Free energy of the three-level solid-on-solid model on the square lattice

The infinite square lattice has a site at each integer (x,y). Bonds join sites that differ by (1,0) or (0,1). Each site has a height h = 0 to 2, with steps gᵢⱼ = |hᵢ − hⱼ|, and eᵢ is 1 at either wall (h = 0 or 2) and 0 between them. The Boltzmann weight has a factor (1/2)^gᵢⱼ for each bond and (4/3)^eᵢ for each site. Bound κ = lim Z^(1/N), where Z sums these weights on a rectangle of N sites with free boundaries. The free energy per site is −kT ln κ.

Bounds are rounded outwards (lower ones down, upper ones up), and the gaps between them come from the printed numbers.

Let λₙ and μₙ be the growth factors of Z per row on an open strip and on a cylinder, with rows of n sites. Building Z column by column instead uses a matrix S that is symmetric, because the weights are mirror symmetric. It is also positive semidefinite, by Schur's product theorem, since the matrix of weights along a bond of a row is. Rayleigh's principle for S, with half of a strip as trial vector, gives κ^(n−m) ≥ λₙ/λₘ for any m < n, and tr Sⁿ gives κⁿ ≤ μₙ (Calkin–Wilf).

Each growth factor is the top eigenvalue of a transfer matrix T. Rows equivalent under spatial symmetry or exchanging 0 with 2 form one class. Entry (i, j) sums the weights of all rows of class j that can follow one of class i.

Strip of 1, on 0, 1: 6T = [10 3; 8 6], so λ₁ = (4 + √7)/3 ≈ 2.2153.
Strip of 2, on 00, 01, 02, 11: 36T = [68 30 8 9; 40 42 10 18; 32 30 17 9; 32 48 8 36] maps (42, 40, 31, 46) to (4718, 4498, 3485, 5168), so 4718/42 ≤ 36λ₂ ≤ 4498/40. Numerically, λ₂ ≈ 3.1216.
Cylinder of 2, joined both ways round, on 00, 01, 02, 11: 144T = [272 60 8 36; 160 84 10 72; 128 60 17 36; 128 96 8 144] maps (39, 33, 24, 38) to (14148, 11988, 8748, 13824), so 14148/39 ≤ 144μ₂ ≤ 8748/24. Numerically, μ₂ ≈ 2.5212.
Strip of 3, on 000, 001, 002, 010, 011, 012, 020, 021, 101, 111: 432T = [1040 408 160 102 180 48 20 48 45 54; 544 528 200 60 252 60 16 78 90 108; 320 300 340 48 180 102 20 75 45 54; 544 240 128 204 360 96 34 60 36 108; 320 336 160 120 504 120 20 84 72 216; 256 240 272 96 360 204 16 60 36 108; 320 192 160 102 180 48 65 102 45 54; 256 312 200 60 252 60 34 132 90 108; 320 480 160 48 288 48 20 120 180 216; 256 384 128 96 576 96 16 96 144 432] maps (36, 32, 23, 30, 32, 26, 20, 24, 31, 37) to (69189, 61482, 44385, 57576, 61440, 49728, 38553, 45858, 59316, 71328), so 45858/24 ≤ 432λ₃ ≤ 44385/23. Numerically, λ₃ ≈ 4.4479.
Cylinder of 3, on 000, 001, 002, 011, 012, 111: 432T = [1040 306 60 135 36 54; 544 324 66 216 54 108; 320 198 105 135 63 54; 320 288 60 324 72 216; 256 216 84 216 81 108; 256 288 48 432 72 432] maps (55, 41, 26, 38, 28, 45) to (79874, 59500, 37772, 55016, 40456, 65008), so 65008/45 ≤ 432μ₃ ≤ 37772/26. Numerically, μ₃ ≈ 3.3583.

Each eigenvalue lies between a Rayleigh quotient and the largest ratio (Tv)ᵢ/vᵢ of a positive vector (Collatz–Wielandt), and what follows uses those enclosures unrounded, or the exact values. The table takes the best m, and gives the least gap so far in ln κ over the estimated entropy, Δ ≈ 0.50 per site.
n | m | κ ≥ | κ ≤ | gap/Δ | time
2 | 1 | 1.4091 | 1.5879 | 24% | <0.01 s
3 | 2 | 1.4248 | 1.4976 | 10% | <0.01 s
4 | 3 | 1.4308 | 1.4719 | 5.7% | <0.01 s
5 | 4 | 1.4343 | 1.4616 | 3.8% | <0.01 s
6 | 5 | 1.4368 | 1.4566 | 2.7% | 0.01 s
7 | 6 | 1.4386 | 1.4538 | 2.1% | 0.03 s
8 | 7 | 1.4401 | 1.4521 | 1.7% | 0.09 s
9 | 8 | 1.4413 | 1.4510 | 1.3% | 0.3 s
10 | 9 | 1.4422 | 1.4503 | 1.1% | 0.9 s
11 | 10 | 1.4430 | 1.4498 | 0.94% | 3 s
12 | 11 | 1.4437 | 1.4494 | 0.79% | 12 s

The trial vector may also weight the states 0, 1, 2 along each side of the strip: (7, 5, 3) lifts λ₂/λ₁ from 1.4091 to 1.4468, and (4, 3, 2) lifts λ₄/λ₃ from 1.4308 to 1.4480.

Altogether 1.4480 ≤ κ ≤ 1.4494, so 0.37018 ≤ ln κ ≤ 0.37115. With all weights raised to the powers 1 ∓ 0.2, μ₁₂ gives κ ≤ 1.5634 and κ ≤ 1.4645. As ln κ is convex in that power, chords to κ ≥ 1.4480 bound its slope, the mean log weight per site: −0.39 ≤ ⟨ln w⟩ ≤ 0.06. So the entropy has 0.31 ≤ ln κ − ⟨ln w⟩ ≤ 0.77.